Umbrella motion of dibromoalumane

Let x measure the pyramidal distortion at Al in dibromoalumane (SMILES [Br][AlH][Br]), as mass-weighted distance from planarity along a relaxed path, in units of 1.2 √u Å. In cm⁻¹, on the whole line,

H = −11.7 d²/dx² + V, V = 4109x² − 1481x⁴ + 334x⁶.

V was fitted to MP2/def2-TZVPP energies for |x| ≤ 1.5 (rms error 3 cm⁻¹); the rounded numbers define H. Bound the lowest even and odd levels, E₀ and E₁, and their difference δ. All claims are about this model, not about experiment.

Bounds, including derived ones and any figure marked "at most", are rounded outwards (lower ones down, upper ones up). Widths, ratios and the percentage come from the printed numbers.

V has a single minimum, at x = 0, with harmonic quantum 438.5. A tangent to V as a function of x² is an oscillator that lies under it:

V ≈ −0.11 + 2467.31x² + (0.0228 + 334x²)(x² − 2.2171)².

Dropping the last term gives E₀ ≥ 169.7, from −0.11 + √(11.7·2467.31). That falls short of the best upper bound below by 21% of the zero-point energy, 216.1. The tangent at x² = 2.2171 gives E₁ ≥ 509.6, from −0.11 + 3√(11.7·2467.31).

Bazley and Fox keep part of what was dropped: R² ≥ RPR for any projector P. For that take

V = −3836.642 + 3946.02x² + (456.2 + 334x²)(x² − 2.9)².

Its oscillator has states |n⟩ at −3836.642 + 214.868(2n + 1), and R = x² − 2.9 has ⟨n|R|n⟩ = 0.02723(2n + 1) − 2.9 and ⟨n + 2|R|n⟩ = 0.02723√((n + 1)(n + 2)). The rest of V is 456.2R² + 334(xR)². With P on the first N states of a given parity (in the last square, on x times those), only finitely many levels move. For N = 1, R|0⟩ = −2.873|0⟩ + 0.0385|2⟩ and xR|1⟩ = −0.465|0⟩ − 0.6386|2⟩ + 0.02201|4⟩, so the even block is

[215.4, 48.7, −3.4; 48.7, −2625.4, −4.7; −3.4, −4.7, −1902.7],

with lowest eigenvalue at least −2627; the first unmoved even level is −1043. The smaller of the two bounds E₀, and is still below the tangent bound. Upper ends in the table are Ritz values in the same N + 2 states.

N | E₀ | E₁ | δ | width/final δ | time
1 | [−2627, 217] | [−2208, 642] | [−2425, 3269] | 13 | 8 ms
2 | [−1662, 217] | [−1250, 642] | [−1467, 2304] | 8.9 | 8 ms
3 | [−722, 217] | [−316, 642] | [−533, 1364] | 4.5 | 9 ms
4 | [196, 217] | [598, 642] | [381, 446] | 0.15 | 9 ms
5 | [216.090079058, 216.090079151] | [641.82441702, 641.82441746] | [425.73433, 425.73434] | 2.3×10⁻⁸ | 10 ms
6 | [216.090079148, 216.090079151] | [641.824417443, 641.824417452] | [425.73433, 425.73434] | 2.3×10⁻⁸ | 10 ms

The two brackets separate at N = 4. At N = 3 the lower bound on E₀ is off by at most 940 and the upper one by at most 0.91. The last row also gives E₂ in [1054.5651, 1054.5652] and E₃ in [1454.1504, 1454.1505]. So the fundamental of dibromoalumane is 0.9709 times the harmonic one, and the next spacing, in [412.74068, 412.74079], is provably smaller than δ.

With the same V and other masses, and R chosen afresh for each:

change | kinetic coefficient | N | E₀ | δ | lower end/425.73433
D for H throughout | 8.05 | 6 | [179.691, 179.692] | [354.95, 354.96] | 0.834
T for H throughout | 6.54 | 7 | [162.157, 162.158] | [320.72, 320.73] | 0.753

Gaps and ratios use the printed bounds unless stated. Intermediate decimals and uncertified values are each rounded from full precision. The final bounds are the row N = 6, and the worked block is the row N = 1.